Proving Temple's hypothesis for ¹A₁, ³E and ¹E in He₄⁶⁺ (right-angled pyramid, R = 1.25 bohr)

Two electrons move in the continuum around fixed nuclei: He(2), He(3) and He(4) are each a distance R from He(1), in three perpendicular directions, where R = 1.25. In atomic units Ĥ = h₁ + h₂ + 1/r₁₂, with h = −∇²/2 − 2/r_He(1) − 2/r_He(2) − 2/r_He(3) − 2/r_He(4). Energies omit the nuclear repulsion, 3·4/1.25 + 3·4/1.7678 ≈ 16.388. The point group is C3v, with He(1) at (0, 0, −0.54), He(2) at (1.02, 0, 0.18), He(3) at (−0.51, 0.88, 0.18) and He(4) at (−0.51, −0.88, 0.18). In each of the sectors ¹A₁ (totally symmetric), ³E (transforming like x) and ¹E, the levels are E₀ ≤ E₁ ≤ …, with each multiplet counted once. How much repulsion must a bound on E₁ keep for Temple's inequality to bound E₀?

Bounds are rounded outwards (lower ones and ρ down, upper ones up). Gaps and widths come from the printed numbers, and the gaps are rounded up.

For a normalized ψ of K symmetrized correlated Gaussians, λ = ⟨Ĥ⟩ is an upper bound and r = (Ĥ − λ)ψ is the residual. If λ < ρ ≤ E₁, then (Ĥ − E₀)(Ĥ − ρ) ≥ 0, which gives Temple's E₀ ≥ λ − ‖r‖²/(ρ − λ). Even with half its kinetic energy, h is certified to stay above −9.5. So with T the electrons' kinetic energy and any s > 0, Ĥ + c ≥ (T + s)/2 for c = 19 + s/2. Dividing the product by Ĥ + c discounts the residual's short wavelengths, and gives the weighted bound E₀ ≥ λ − μ(ρ + c)/(ρ − λ) for a certified μ ≥ 2⟨r|(T + s)⁻¹|r⟩. Both norms are rounded up far enough to cover the rounding of λ.

The states of h below −1.69 are counted by the eigenvalues above 1 of its Birman–Schwinger kernel. Expanding that in 2024 Sturmians, with a bound on the rest, shows that eigenvalue number 27 is at most 0.959, so there are only 26: 9×a₁ + 8×e + a₂. Gaussian orbitals |i⟩ approximate those, and 3×a₁ + 2×e more allow for correlation. Bounds on their residuals prove h ≥ Σ eᵢ|i⟩⟨i| − 1.69(1 − P), where P projects on all 33. These are the main ones used below, with their radius about the centre of charge, their mean inverse distance from each kind of centre (which shows where they sit) and their e:

orbital | √⟨r²⟩ | ⟨1/r_He(1)⟩ | ⟨1/r_He(2)⟩ | e
1a₁ | 0.870 | 1.73 | 0.96 | −7.177
1e | 1.20 | 0.85 | 1.14 | −5.546
2a₁ | 1.15 | 1.54 | 0.91 | −5.088
3a₁ | 1.57 | 0.85 | 0.73 | −3.669
2e | 1.6 | 0.75 | 0.75 | −3.421
3e | 1.7 | 0.70 | 0.63 | −3.011
4e | 2.4 | 0.53 | 0.54 | −2.609
5a₁ | 2.3 | 0.69 | 0.49 | −2.530

Without repulsion a configuration has its bare energy, the sum of its e. A state with an electron outside P is only known to lie above −7.177 − 1.69 = −8.867, a ceiling on every bound from these orbitals. Bazley's projection restores part of the repulsion: by Cauchy–Schwarz, 1/r₁₂ is at least the operator that is (Q r₁₂ Q)⁻¹ on a set Q of configurations and 0 elsewhere, so that replacement lowers every level. A bound is set either by an eigenvalue of the matrix inside Q or by something left outside. Q starts from the lowest two configurations. Each later step adds the lowest one outside if that holds the bound down, and otherwise the one that gains most at that step. The first few give a certificate: with their bare energies D on a diagonal and a rounded matrix M ≥ Q r₁₂ Q, completing squares in D + M⁻¹ − x leaves as many negative ones as there are eigenvalues below x. That is done with the exact M⁻¹ and shown rounded, without terms under 0.0005, and rounding M and x can leave it a little below the table's row for the same configurations. The conclusions use each table's last row, and not these short certificates. Each table also shows how far below λ the two bounds on E₀ fall with that ρ, rounded up.

¹A₁ has 12·13/2 (a₁⊗a₁) + 10·11/2 (e⊗e) + 1·2/2 (a₂⊗a₂) = 134 configurations. With K = 128 (50 s), λ = −13.2616899, ‖r‖² = 0.195, s = 2, c = 20 and μ = 1.56×10⁻⁵.

added to Q | its bare energy | ρ set by | ρ | ρ − λ | Temple gap | weighted gap
nothing |  | 1a₁ 2a₁ | −12.265 | 0.9966899 | 0.196 | 0.0001211
(1a₁)² | −7.177 − 7.177 = −14.354 | 1a₁ 2a₁ | −12.265 | 0.9966899 | 0.196 | 0.0001211
1a₁ 2a₁ | −7.177 − 5.088 = −12.265 | Q's matrix | −11.367 | 1.8946899 | 0.103 | 0.0000711
1a₁ 5a₁ | −7.177 − 2.530 = −9.707 | Q's matrix | −11.344 | 1.9176899 | 0.102 | 0.0000705
(2a₁)² | −5.088 − 5.088 = −10.176 | Q's matrix | −11.332 | 1.9296899 | 0.102 | 0.0000701
2a₁ 3a₁ | −5.088 − 3.669 = −8.757 | Q's matrix | −11.323 | 1.9386899 | 0.101 | 0.0000699
1e 3e | −5.546 − 3.011 = −8.557 | Q's matrix | −11.316 | 1.9456899 | 0.101 | 0.0000697
all 134 |  | Q's matrix | −11.250 | 2.0116899 | 0.0970 | 0.0000679

Dropping the repulsion already gives ρ > λ. For the first three, with x = −11.345:

rows of M | rows of M⁻¹, to four decimals | diagonal of D + M⁻¹ − x
1.103  −0.205  −0.019 | 0.9390  0.1715  0.0284 | −2.0700
−0.205  1.168  −0.277 | 0.1715  0.9127  0.1114 | −0.0073
−0.019  −0.277  2.299 | 0.0284  0.1114  0.4486 | 2.0866

The quadratic form is about 2.087(v₃ + 0.014v₁ + 0.053v₂)² − 2.070(v₁ − 0.082v₂)² + 0.0007v₂². Outside Q nothing is below (1e)² at −11.092, so E₁ ≥ −11.345, against the table's −11.344.

³E has 12·10 (a₁⊗e) + 10·9/2 (e⊗e) + 10·1 (e⊗a₂) = 175 configurations. With K = 128 (48 s), λ = −12.012008, ‖r‖² = 0.329, s = 5, c = 21.5 and μ = 5.06×10⁻⁵.

added to Q | its bare energy | ρ set by | ρ | ρ − λ | Temple gap | weighted gap
nothing |  | 1e 2a₁ | −10.634 | 1.378008 | 0.239 | 0.000399
1a₁ 1e | −7.177 − 5.546 = −12.723 | 1e 2a₁ | −10.634 | 1.378008 | 0.239 | 0.000399
1e 2a₁ | −5.546 − 5.088 = −10.634 | 1a₁ 2e | −10.598 | 1.414008 | 0.233 | 0.000391
1a₁ 2e | −7.177 − 3.421 = −10.598 | 1a₁ 3e | −10.188 | 1.824008 | 0.181 | 0.000314
1a₁ 3e | −7.177 − 3.011 = −10.188 | Q's matrix | −10.027 | 1.985008 | 0.166 | 0.000293
2a₁ 4e | −5.088 − 2.609 = −7.697 | Q's matrix | −10.019 | 1.993008 | 0.166 | 0.000292
1e 5a₁ | −5.546 − 2.530 = −8.076 | Q's matrix | −10.013 | 1.999008 | 0.165 | 0.000291
all 175 |  | Q's matrix | −9.986 | 2.026008 | 0.163 | 0.000288

Dropping the repulsion already gives ρ > λ. For the first three, with x = −10.028:

rows of M | rows of M⁻¹, to four decimals | diagonal of D + M⁻¹ − x
1.563  −0.160  0.001 | 0.6461  0.0619  −0.0003 | −2.0489
−0.160  1.669  −0.001 | 0.0619  0.6051  0.0003 | −0.0009
0.001  −0.001  1.682 | −0.0003  0.0003  0.5945 | 0.0245

The quadratic form is about −2.049(v₁ − 0.030v₂)² + 0.0245(v₃ + 0.013v₂)² + 0.0010v₂². Outside Q nothing is below 1a₁ 3e at −10.188, so E₁ ≥ −10.188.

¹E has 12·10 (a₁⊗e) + 10·11/2 (e⊗e) + 10·1 (e⊗a₂) = 185 configurations. With K = 128 (47 s), λ = −11.749480, ‖r‖² = 0.349, s = 5, c = 21.5 and μ = 7.05×10⁻⁵.

added to Q | its bare energy | ρ set by | ρ | ρ − λ | Temple gap | weighted gap
nothing |  | (1e)² | −11.092 | 0.657480 | 0.531 | 0.001117
1a₁ 1e | −7.177 − 5.546 = −12.723 | (1e)² | −11.092 | 0.657480 | 0.531 | 0.001117
(1e)² | −5.546 − 5.546 = −11.092 | 1e 2a₁ | −10.634 | 1.115480 | 0.313 | 0.000687
1e 2a₁ | −5.546 − 5.088 = −10.634 | 1a₁ 2e | −10.598 | 1.151480 | 0.304 | 0.000668
1a₁ 2e | −7.177 − 3.421 = −10.598 | Q's matrix | −10.419 | 1.330480 | 0.263 | 0.000588
1e 4e | −5.546 − 2.609 = −8.155 | Q's matrix | −10.406 | 1.343480 | 0.260 | 0.000583
2a₁ 2e | −5.088 − 3.421 = −8.509 | Q's matrix | −10.400 | 1.349480 | 0.259 | 0.000580
all 185 |  | Q's matrix | −10.368 | 1.381480 | 0.253 | 0.000569

Dropping the repulsion already gives ρ > λ. For the first three, with x = −10.416:

rows of M | rows of M⁻¹, to four decimals | diagonal of D + M⁻¹ − x
1.215  −0.263  −0.111 | 0.8661  0.1603  0.0917 | −1.4409
−0.263  1.546  −0.218 | 0.1603  0.6907  0.1177 | 0.0147
−0.111  −0.218  1.430 | 0.0917  0.1177  0.7244 | 0.5064

The quadratic form is about −1.441(v₁ − 0.111v₂ − 0.064v₃)² + 0.512(v₃ + 0.250v₂)² + 0.0006v₂². Outside Q nothing is below 1a₁ 2e at −10.598, so E₁ ≥ −10.598.

Below, E₀ is enclosed by λ and the smallest gap. Separate Ritz calculations bound E₁ from above. The width of E₀'s enclosure is given relative to the ionization energy (the ion's ground energy, from a separate trial function, less this level's upper bound: −7.175 + 13.261 = 6.086 for ¹A₁, −7.175 + 12.012 = 4.837 for ³E, −7.175 + 11.749 = 4.574 for ¹E).

sector | leading configurations of E₀ → E₁ (uncertified) | E₀ | width | E₁ | E₁ − E₀
¹A₁ | (1a₁)² (97%) → 1a₁ 2a₁ (92%) | [−13.2617578, −13.2616899] | 0.0011% | [−11.25, −11.162] | [2.011, 2.100]
³E | 1a₁ 1e (over 99%) → 1e 2a₁ (99%) | [−12.012296, −12.012008] | 0.0060% | [−9.986, −9.955] | [2.026, 2.058]
¹E | 1a₁ 1e (96%) → (1e)² (81%) | [−11.750049, −11.749480] | 0.012% | [−10.368, −10.317] | [1.381, 1.434]

The second Ritz value of ψ's Gaussians, −11.131 in ¹A₁, −9.894 in ³E and −10.262 in ¹E, is above E₁ and would be a false ρ. The lowest triplet is ³E, as the same methods give ³A₁ ≥ −11.533 and ³A₂ ≥ −10.492.